A lower bound worked in full for bromoethylene (H₂CCHBr) with C1–C2 at 1.6 Å, (4e, 4o)

The model geometry is planar Cs, with these bond lengths in Å: C1–C2 1.33; C2–Br 1.88; C1–H1 1.09; C1–H2 1.09; C2–H3 1.09. Angles: Br–C2–C1 123°, H1–C1–C2 122°, H2–C1–C2 120°, H3–C2–C1 124°. Dihedral: H1–C1–C2–Br 0°. From there C1–C2 is set to 1.6 Å, the pieces moving rigidly. H is the Coulomb Hamiltonian of 4 electrons in the 4 natural orbitals of a ¹A′ CASSCF/cc-pVDZ solution, with 23 inner orbitals (18 a′, 5 a″) kept full.

Orbitals (Cs labels; main atomic weights):
1 (a′): σ(C1–C2); C1 2p 37%, C2 2p 35%
2 (a″): π(C1–C2); C1 2p 49%, C2 2p 49%
3 (a″): π*(C1–C2); C1 2p 50%, C2 2p 48%
4 (a′): σ*(C1–C2); C1 2p 31%, C2 2p 25%, C2 2s 22%

With E_pq = Σ_σ a†_pσ a_qσ, and leaving out the constant energy of the nuclei and inner orbitals, H = Σ h_pq E_pq + ½ Σ (pq|rs)(E_pq E_rs − δ_qr E_ps). The integrals below, rounded to whole millihartrees (mEh), define this finite model, whose lower bounds say nothing about the continuum. Those not related to them by permutation symmetry are zero.
h₁₁ = −2194, h₂₂ = −1640, h₃₃ = −1489, h₄₄ = −1459, h₁₄ = −9, h₂₃ = 6
(11|11) = 645, (22|22) = 420, (33|33) = 466, (44|44) = 637, (11|22) = 461, (11|33) = 467, (11|44) = 619, (22|33) = 434, (22|44) = 469, (33|44) = 492
(12|12) = 46, (13|13) = 20, (14|14) = 158, (23|23) = 148, (24|24) = 31, (34|34) = 44
(11|14) = 6, (11|23) = −4, (12|13) = −3, (12|24) = 2, (12|34) = −41, (13|24) = −25, (13|34) = 3, (14|22) = 2, (14|23) = −119, (14|33) = 2, (14|44) = −2, (23|44) = 2, (24|34) = −1

Enclose its lowest singlet energy E by a trial state and a certificate short enough to check.

Energy bounds are rounded outwards (lower ones down, upper ones up), and floors on eigenvalues and the certificate's constant are rounded down. Gaps come from the printed energies.

The determinant Φ with occupations |2200⟩ has E₀ = 2h₁₁ + 2h₂₂ + (11|11) + (22|22) + 4(11|22) − 2(12|12) = −4851. These orthogonal functions have its spin:
E₃₂²Φ/2, with coupling to Φ (23|23) = 148, lies −2h₂₂ + 2h₃₃ − (22|22) + (33|33) − 4(11|22) + 4(11|33) + 2(12|12) − 2(13|13) = 424 above it
E₃₂E₄₁Φ, with squared norm 4 and coupling to Φ −2(13|24) + 4(14|23) = −426
E₄₁²Φ/2, with coupling to Φ (14|14) = 158
E₃₁²E₄₂²Φ/4, with coupling to Φ 0
On Φ and these, H − E₀ has the lower triangle [0; 148, 424; −426, −394, 4986; 158, 0, −394, 1524; 0, 158, −426, 148, 1938]. The coefficients 1, −0.26, 0.06, −0.09, 0.04 give E ≤ −4851 − 84.3116/1.0917 ≤ −4928.22. Full CI, which is numerically exact, gives E ≤ −4933.737, so the correlation energy E₀ − E is 82.737 mEh.

On 4 electrons, H is a sum over pairs of K = (h + h′)/3 + v, where h and h′ act on the pair's two electrons and v is their repulsion. A singlet has on average 3 singlet and 3 triplet pairs. Each costs at least K's lowest eigenvalue for its spin (the D condition). The normalized pair 11 has 2×(−2194)/3 + 645 = −817.7, and 12 has (−2194 − 1640)/3 + 461 ± 46. Here are K's blocks, as rounded lower triangles, each with a floor on its eigenvalues that was proved by exact elimination.
Singlet 11, 14, 22, 23, 33, 44: [−817.7; 4.2, −440.7; 46.0, 2.8, −673.3; −4.2, −66.0, 2.8, −461.0; 20.0, 4.2, 148.0, 2.8, −526.7; 158.0, −7.1, 31.0, −1.4, 44.0, −335.7] ≥ −872.9
Singlet 12, 13, 24, 34: [−771.0; −5.0, −740.7; 1.0, −160.0, −533.0; −144.0, 2.0, 3.0, −446.7] ≥ −829.4
Triplet 12, 13, 24, 34: [−863.0; 1.0, −780.7; 3.0, 78.0, −595.0; 94.0, 4.0, 5.0, −534.7] ≥ −888.1
Triplet 14, 23: [−756.7; −16.0, −757.0] ≥ −772.9
So E ≥ −3×872.9 − 3×888.1 = −5283.0, a gap of 422% of the correlation energy.

Holes give the Q condition. The full shell has the Fock elements F₁₁ = −2194 + 645 + 2×461 − 46 + 2×467 − 20 + 2×619 − 158 = 1321, F₂₂ = −1640 + 420 + 2×461 − 46 + 2×434 − 148 + 2×469 − 31 = 1283, F₃₃ = −1489 + 466 + 2×467 − 20 + 2×434 − 148 + 2×492 − 44 = 1551, F₄₄ = −1459 + 637 + 2×619 − 158 + 2×469 − 31 + 2×492 − 44 = 2105, F₁₄ = −2 and F₂₃ = 6, and the energy tr(h + F) = −522. Its 4 holes have −F for h and the same repulsion, and form 3 singlet and 3 triplet pairs.
Singlet 11, 14, 22, 23, 33, 44: [−235.7; 9.4, −365.0; 46.0, 2.8, −435.3; −4.2, −66.0, −2.8, −362.7; 20.0, 4.2, 148.0, −2.8, −568.0; 158.0, −1.9, 31.0, −1.4, 44.0, −766.3] ≥ −815.6
Singlet 12, 13, 24, 34: [−361.0; −9.0, −470.3; 4.7, −160.0, −629.3; −144.0, 5.7, −1.0, −682.7] ≥ −738.1
Triplet 12, 13, 24, 34: [−453.0; −3.0, −510.3; −0.7, 78.0, −691.3; 94.0, 0.3, 1.0, −770.7] ≥ −796.5
Triplet 14, 23: [−681.0; −16.0, −658.7] ≥ −689.4
So E ≥ −522 − 3×815.6 − 3×796.5 = −5358.3, a gap of 513%.

Subtracting squares first does better. Let γ_pq = ⟨E_pq⟩ and Γ_pq,rs = Σ_στ ⟨a†_pσ a†_qτ a_sτ a_rσ⟩ = Γ_qp,sr = Γ_rs,pq in a real state, so that ⟨H⟩ = Σ h_pq γ_pq + ½ Σ (pr|qs) Γ_pq,rs. ‖B‖² is ⟨B†B⟩ summed over any spin components, P†_pq = a†_p↑a†_q↓ + a†_q↑a†_p↓ (one term if p = q), and T†_pq creates a normalized triplet pair.
s₁ = ‖E₁₄ − 0.48E₂₃ − 0.25E₃₂ + 0.17E₄₁‖² = 0.0289γ₁₁ + 0.0625γ₂₂ + 0.2304γ₃₃ + γ₄₄ + 1.0289Γ₁₄,₄₁ + 0.2929Γ₂₃,₃₂ + 0.34Γ₁₁,₄₄ − 0.6632Γ₁₂,₄₃ − 1.045Γ₁₃,₄₂ + 0.24Γ₂₂,₃₃
s₂ = ‖T†₁₄‖² = 3 − 1.5γ₁₁ − 1.5γ₄₄ + 0.5Γ₁₄,₁₄ − 0.5Γ₁₄,₄₁
s₃ = ‖P†₁₁ + 0.47P†₂₂ + 0.15P†₃₃ + 0.13P†₄₄‖² = 1.2603 − γ₁₁ − 0.2209γ₂₂ − 0.0225γ₃₃ − 0.0169γ₄₄ + 0.5Γ₁₁,₁₁ + 0.11045Γ₂₂,₂₂ + 0.01125Γ₃₃,₃₃ + 0.00845Γ₄₄,₄₄ + 0.47Γ₁₁,₂₂ + 0.15Γ₁₁,₃₃ + 0.13Γ₁₁,₄₄ + 0.0705Γ₂₂,₃₃ + 0.0611Γ₂₂,₄₄ + 0.0195Γ₃₃,₄₄
s₄ = ‖P†₁₂ − 0.16P†₃₄ + 0.04P†₂₄ − 0.04P†₁₃‖² = 2.0576 − 1.0016γ₁₁ − 1.0016γ₂₂ − 0.0272γ₃₃ − 0.0272γ₄₄ − 0.0928γ₁₄ + 0.0928γ₂₃ + Γ₁₂,₁₂ + Γ₁₂,₂₁ + 0.0016Γ₁₃,₁₃ + 0.0016Γ₁₃,₃₁ + 0.0016Γ₂₄,₂₄ + 0.0016Γ₂₄,₄₂ + 0.0256Γ₃₄,₃₄ + 0.0256Γ₃₄,₄₃ − 0.08Γ₁₂,₁₃ + 0.08Γ₁₂,₂₄ − 0.08Γ₁₂,₃₁ − 0.32Γ₁₂,₃₄ + 0.08Γ₁₂,₄₂ − 0.32Γ₁₂,₄₃ − 0.0032Γ₁₃,₂₄ + 0.0128Γ₁₃,₃₄ − 0.0032Γ₁₃,₄₂ + 0.0128Γ₁₃,₄₃ − 0.0128Γ₂₄,₃₄ − 0.0128Γ₂₄,₄₃
s₅ = ‖P†₂₂ − 0.5P†₁₁ + 0.29P†₃₃ − 0.05P†₄₄‖² = 1.3366 − 0.25γ₁₁ − γ₂₂ − 0.0841γ₃₃ − 0.0025γ₄₄ + 0.125Γ₁₁,₁₁ + 0.5Γ₂₂,₂₂ + 0.04205Γ₃₃,₃₃ + 0.00125Γ₄₄,₄₄ − 0.5Γ₁₁,₂₂ − 0.145Γ₁₁,₃₃ + 0.025Γ₁₁,₄₄ + 0.29Γ₂₂,₃₃ − 0.05Γ₂₂,₄₄ − 0.0145Γ₃₃,₄₄
s₆ = ‖E₂₃ + 0.55E₁₄ + 0.23E₃₂ − 0.03E₄₁‖² = 0.0009γ₁₁ + 0.0529γ₂₂ + γ₃₃ + 0.3025γ₄₄ + 0.3034Γ₁₄,₄₁ + 1.0529Γ₂₃,₃₂ − 0.033Γ₁₁,₄₄ + 0.193Γ₁₂,₄₃ + 1.0862Γ₁₃,₄₂ + 0.46Γ₂₂,₃₃
s₇ = ‖E₂₄ − 0.89E₁₃ + 0.06E₄₂‖² = 0.0036γ₂₂ + 0.7921γ₃₃ + γ₄₄ + 0.7921Γ₁₃,₃₁ + 1.0036Γ₂₄,₄₂ − 0.1068Γ₁₂,₃₄ − 1.78Γ₁₄,₃₂ + 0.12Γ₂₂,₄₄
s₈ = ‖P†₁₄ + 0.94P†₁₁‖² = 2.8836 − 1.8836γ₁₁ − γ₄₄ − 1.88γ₁₄ + 0.4418Γ₁₁,₁₁ + Γ₁₄,₁₄ + Γ₁₄,₄₁ + 1.88Γ₁₁,₁₄

In ⟨H⟩ − 309.4s₁ − 157.8s₂ − 173s₃ − 65s₄ − 74s₅ − 55s₆ − 62s₇ − 6.4s₈, these coefficients change:
constant: −3×157.8 − 1.2603×173 − 2.0576×65 − 1.3366×74 − 2.8836×6.4 ≥ −942.54
γ₁₁: −2194 − 0.0289×309.4 + 1.5×157.8 + 173 + 1.0016×65 + 0.25×74 − 0.0009×55 + 1.8836×6.4 ≈ −1697.63
γ₂₂: −1640 − 0.0625×309.4 + 0.2209×173 + 1.0016×65 + 74 − 0.0529×55 − 0.0036×62 ≈ −1485.15
γ₃₃: −1489 − 0.2304×309.4 + 0.0225×173 + 0.0272×65 + 0.0841×74 − 55 − 0.7921×62 ≈ −1652.51
γ₄₄: −1459 − 309.4 + 1.5×157.8 + 0.0169×173 + 0.0272×65 + 0.0025×74 − 0.3025×55 − 62 + 6.4 ≈ −1599.06
γ₁₄: −18 + 0.0928×65 + 1.88×6.4 ≈ 0.06
γ₂₃: 12 − 0.0928×65 ≈ 5.97
Γ₁₁,₁₁: 322.5 − 0.5×173 − 0.125×74 − 0.4418×6.4 ≈ 223.92
Γ₁₂,₁₂: 461 − 65 = 396
Γ₁₂,₂₁: 46 − 65 = −19
Γ₁₃,₁₃: 467 − 0.0016×65 ≈ 466.9
Γ₁₃,₃₁: 20 − 0.0016×65 − 0.7921×62 ≈ −29.21
Γ₁₄,₁₄: 619 − 0.5×157.8 − 6.4 = 533.7
Γ₁₄,₄₁: 158 − 1.0289×309.4 + 0.5×157.8 − 0.3034×55 − 6.4 ≈ −104.53
Γ₂₂,₂₂: 210 − 0.11045×173 − 0.5×74 ≈ 153.89
Γ₂₃,₃₂: 148 − 0.2929×309.4 − 1.0529×55 ≈ −0.53
Γ₂₄,₂₄: 469 − 0.0016×65 ≈ 468.9
Γ₂₄,₄₂: 31 − 0.0016×65 − 1.0036×62 ≈ −31.33
Γ₃₃,₃₃: 233 − 0.01125×173 − 0.04205×74 ≈ 227.94
Γ₃₄,₃₄: 492 − 0.0256×65 ≈ 490.34
Γ₃₄,₄₃: 44 − 0.0256×65 ≈ 42.34
Γ₄₄,₄₄: 318.5 − 0.00845×173 − 0.00125×74 ≈ 316.95
Γ₁₁,₁₄: 12 − 1.88×6.4 ≈ −0.03
Γ₁₁,₂₂: 46 − 0.47×173 + 0.5×74 = 1.69
Γ₁₁,₃₃: 20 − 0.15×173 + 0.145×74 = 4.78
Γ₁₁,₄₄: 158 − 0.34×309.4 − 0.13×173 − 0.025×74 + 0.033×55 ≈ 30.28
Γ₁₂,₁₃: −8 + 0.08×65 = −2.8
Γ₁₂,₂₄: 4 − 0.08×65 = −1.2
Γ₁₂,₃₁: −6 + 0.08×65 = −0.8
Γ₁₂,₃₄: −50 + 0.32×65 + 0.1068×62 ≈ −22.58
Γ₁₂,₄₂: 4 − 0.08×65 = −1.2
Γ₁₂,₄₃: −238 + 0.6632×309.4 + 0.32×65 − 0.193×55 ≈ −22.62
Γ₁₃,₂₄: −82 + 0.0032×65 ≈ −81.79
Γ₁₃,₃₄: 6 − 0.0128×65 ≈ 5.17
Γ₁₃,₄₂: −238 + 1.045×309.4 + 0.0032×65 − 1.0862×55 = 25.79
Γ₁₃,₄₃: 4 − 0.0128×65 ≈ 3.17
Γ₁₄,₃₂: −50 + 1.78×62 = 60.36
Γ₂₂,₃₃: 148 − 0.24×309.4 − 0.0705×173 − 0.29×74 − 0.46×55 ≈ 14.79
Γ₂₂,₄₄: 31 − 0.0611×173 + 0.05×74 − 0.12×62 ≈ 16.69
Γ₂₄,₃₄: 4 + 0.0128×65 ≈ 4.83
Γ₂₄,₄₃: −2 + 0.0128×65 ≈ −1.17
Γ₃₃,₄₄: 44 − 0.0195×173 + 0.0145×74 ≈ 41.7
Sharing each, unrounded, among its equal moments gives new integrals, and a new K.
Singlet 11, 14, 22, 23, 33, 44: [−683.91; −0.01, −669.73; 1.69, 2.83, −682.32; −4.24, −10.82, 1.41, −612.42; 4.78, 4.24, 14.79, 1.41, −645.79; 30.28, −2.81, 16.69, −1.41, 41.70, −432.15] ≥ −687.87
Singlet 12, 13, 24, 34: [−683.93; −0.81, −679.03; −1.19, −28.00, −590.50; −22.60, 4.18, 2.83, −551.19] ≥ −687.86
Triplet 12, 13, 24, 34: [−645.93; −0.01, −620.60; −0.01, −53.79, −527.85; 0.02, 0.99, 3.99, −635.86] ≥ −645.94
Triplet 14, 23: [−460.67; −71.18, −611.35] ≥ −639.67
So E ≥ −942.54 − 3×687.87 − 3×645.94 = −4943.97, a gap of 12%, and with the short trial state −4943.97 ≤ E ≤ −4928.22.

What each square buys, with the weights optimized afresh each time:
square | E ≥ with those up to it | E ≥ with all but it
s₁ | −5156 | −5120.6
s₂ | −5054.1 | −5085.3
s₃ | −4999.6 | −5030.8
s₄ | −4962.8 | −4992.8
s₅ | −4958.0 | −4960.6
s₆ | −4952.7 | −4952.4
s₇ | −4945.9 | −4951.6
s₈ | −4943.6 | −4945.9

A semidefinite program over all squares of aa, a†a† and a†a (DQG) certifies −4936.65 (a gap of 3.5%, in 0.06 s). Adding T1 and T2′, the sums of two squares of cubic operators whose three-electron terms cancel, gives −4933.872 (a gap of 0.16%, in 0.2 s).